Cluster expansion of a lattice gas on the lattice of A15 chains: how to share the energy among clusters

The infinite lattice of A15 chains has sites (0,2,−1), (2,−1,0), (2,1,0), (0,2,1), (−1,0,2), (1,0,2), repeated with periods (4,0,0), (0,4,0) and (0,0,4), with metric R² = x² + y² + z². Each site has an occupation n = 0 or 1, and H = Σ V nᵢnⱼ + Σ W nᵢnⱼnₖ − Σ μ nᵢ, counting each pair once, with couplings labelled by symmetry class. W acts on every image of the triangle (2,−1,0), (2,1,0), (1,0,2) (4 per site).

class | R² | example | pairs per site
1 | 4 | (2,−1,0) to (2,1,0) | 1
2 | 6 | (2,1,0) to (0,2,1) | 4

Bound the ground-state energy per site, E₀, for (V₁, V₂, W, μ) = (4, 1, 1, 5), (6, 4, 1, 12) and (3, 1, 1, 20).

With spatial averages θ = ⟨n⟩, P = ⟨nᵢnⱼ⟩ and T = ⟨nᵢnⱼnₖ⟩, the energy per site is E = V₁P₁ + 4V₂P₂ + 4WT − μθ. If a cluster's energy ε averages to E over its symmetry images, then E₀ ≥ min ε. Equal shares divide each coefficient by the number of such terms in the cluster. Optimized shares, from a linear program, move weight between terms that are congruent under the lattice's symmetries. Consistent marginals also allow differences of congruent products that are not in H, which average to zero too. Every bound is checked exactly on all states. The clusters need not be nested, and a site's letter also stands for its value.

sites | cluster | terms in θ, P₁, P₂, T | states up to symmetry
6 | a (0,2,−1), b (−2,1,0), c (2,1,0), d (−2,3,0), e (2,3,0), f (0,2,1) | 6, 3, 8, 8 | 21
8 | a (0,2,−1), b (4,2,−1), c (−2,1,0), d (2,1,0), e (−2,3,0), f (2,3,0), g (0,2,1), k (4,2,1) | 8, 4, 12, 12 | 55
12 | a (−1,0,−2), b (1,0,−2), c (0,−2,−1), d (0,2,−1), e (−2,−1,0), f (2,−1,0), g (−2,1,0), k (2,1,0), l (0,−2,1), m (0,2,1), o (−1,0,2), p (1,0,2) | 12, 6, 24, 12 | 220
13 | a (6,−1,0), b (6,1,0), c (0,−2,1), d (0,2,1), e (−1,0,2), f (1,0,2), g (3,0,2), k (5,0,2), l (7,0,2), m (0,−2,3), o (0,2,3), p (6,−1,4), r (6,1,4) | 13, 8, 16, 16 | 1256

The 6-site cluster can be checked by hand. The table below lists its states up to symmetry, with their sums of the terms in θ, P₁, P₂, T, and their energies.
For (4, 1, 1, 5), equal shares for (θ, P₁, P₂, T) are (−5/6, 4/3, 1/2, 1/2), which gives ε₁ ≥ −5/3. Adding −(1/6)(a + f) + (1/12)(b + c + d + e), which averages to 0, gives ε₁′ ≥ −3/2.
For (6, 4, 1, 12), equal shares are (−2, 2, 2, 1/2), which gives ε₂ ≥ −4. Adding −(a + f) + (1/2)(b + c + d + e) − (1/2)(bd + ce) + af, which averages to 0, gives ε₂′ ≥ −3.
For (3, 1, 1, 20), equal shares are (−10/3, 1, 1/2, 1/2), which gives ε₃ ≥ −35/3. Adding (7/12)(bd + ce) − (7/6)af, which averages to 0, gives ε₃′ ≥ −21/2.

abcdef | sums of its terms | 6ε₁ | 12ε₁′ | 2ε₂ | 2ε₂′ | 6ε₃ | 12ε₃′
000000 | 0, 0, 0, 0 | 0 | 0 | 0 | 0 | 0 | 0
000001 | 1, 0, 0, 0 | −5 | −12 | −4 | −6 | −20 | −40
000010 | 1, 0, 0, 0 | −5 | −9 | −4 | −3 | −20 | −40
000011 | 2, 0, 1, 0 | −7 | −15 | −4 | −5 | −37 | −74
000110 | 2, 0, 0, 0 | −10 | −18 | −8 | −6 | −40 | −80
000111 | 3, 0, 2, 0 | −9 | −18 | −4 | −4 | −54 | −108
001010 | 2, 1, 0, 0 | −2 | −2 | −4 | −3 | −34 | −61
001011 | 3, 1, 2, 1 | 2 | 4 | 1 | 0 | −45 | −83
001100 | 2, 0, 0, 0 | −10 | −18 | −8 | −6 | −40 | −80
001101 | 3, 0, 2, 0 | −9 | −18 | −4 | −4 | −54 | −108
001110 | 3, 1, 0, 0 | −7 | −11 | −8 | −6 | −54 | −101
001111 | 4, 1, 3, 1 | 0 | 1 | 1 | 1 | −62 | −117
011110 | 4, 2, 0, 0 | −4 | −4 | −8 | −6 | −68 | −122
011111 | 5, 2, 4, 2 | 9 | 20 | 6 | 6 | −70 | −126
100001 | 2, 1, 0, 0 | −2 | −8 | −4 | −6 | −34 | −82
100011 | 3, 1, 2, 1 | 2 | 1 | 1 | 0 | −45 | −104
100111 | 4, 1, 4, 2 | 6 | 10 | 6 | 6 | −56 | −126
101011 | 4, 2, 4, 4 | 20 | 38 | 12 | 11 | −44 | −95
101101 | 4, 1, 4, 2 | 6 | 10 | 6 | 6 | −56 | −126
101111 | 5, 2, 6, 5 | 24 | 47 | 17 | 17 | −55 | −117
111111 | 6, 3, 8, 8 | 42 | 84 | 28 | 28 | −54 | −108

For (4, 1, 1, 5), take particles only where x + y − z ≡ 1 mod 4 (6-site cell, space group R32). Its moments (θ, P₁, P₂, T) are (1/2, 0, 1/4, 0), so E₀ ≤ −3/2. The table gives a lowest state of each cluster under equal shares, and its lower bounds. Gaps, in brackets, are relative to the ordering energy (a uniformly random configuration’s energy minus this one’s), 3/2. Consistent marginals gain nothing over optimized shares on these clusters. An entry “same” repeats the bound to its left.

sites | lowest state | equal | optimized
6 | 000110 | −5/3 (11%) | −3/2
8 | 00001011 | −37/24 (2.8%) | −3/2
12 | 001100110001 | −19/12 (5.6%) | same
13 | 0100001001101 | −25/13 (28%) | −3/2

So E₀ = −3/2. On 6 sites equal shares pick 000110, which, averaged over the cluster's symmetries, gives ⟨b⟩ = 1/2 but ⟨a⟩ = 0, although these are congruent.

For (6, 4, 1, 12), take particles only where 2x + y + z ≡ 1, 3 mod 8 (12-site cell, space group P4₂/mnm). Its moments are (1/3, 1/6, 0, 0), so E₀ ≤ −3. Gaps, in brackets, are relative to the ordering energy, 3. Consistent marginals gain nothing over optimized shares on these clusters.

sites | lowest state | equal | optimized
6 | 000110 | −4 (33%) | −3
8 | 00001011 | −19/6 (5.6%) | −3
12 | 000111000001 | −10/3 (11%) | same
13 | 1111001001111 | −69/13 (77%) | −3

So E₀ = −3.

For (3, 1, 1, 20), take vacancies only at (1,0,−2), (−2,−1,0), (2,5,0), (0,2,1), (3,0,2), (0,−2,3), with periods (4,4,4), (4,−4,4), (−4,4,4) (24-site cell, space group I-43d). Its moments are (3/4, 1/2, 1/2, 1/4), so E₀ ≤ −21/2. Gaps, in brackets, are relative to the ordering energy, −31/4 + 21/2 = 11/4. Consistent marginals gain nothing over optimized shares on these clusters.

sites | lowest state | equal | optimized
6 | 011111 | −35/3 (42%) | −21/2
8 | 01101111 | −67/6 (24%) | −21/2
12 | 010111101101 | −21/2 | same
13 | 1111101011111 | −323/26 (70%) | −21/2

So E₀ = −21/2. On 6 sites equal shares pick 011111, which gives ⟨af⟩ = 0 but ⟨bd⟩ = 1.

The linear programs for the two largest clusters took 0.08 s on 12 sites and 0.4 s on 13 sites.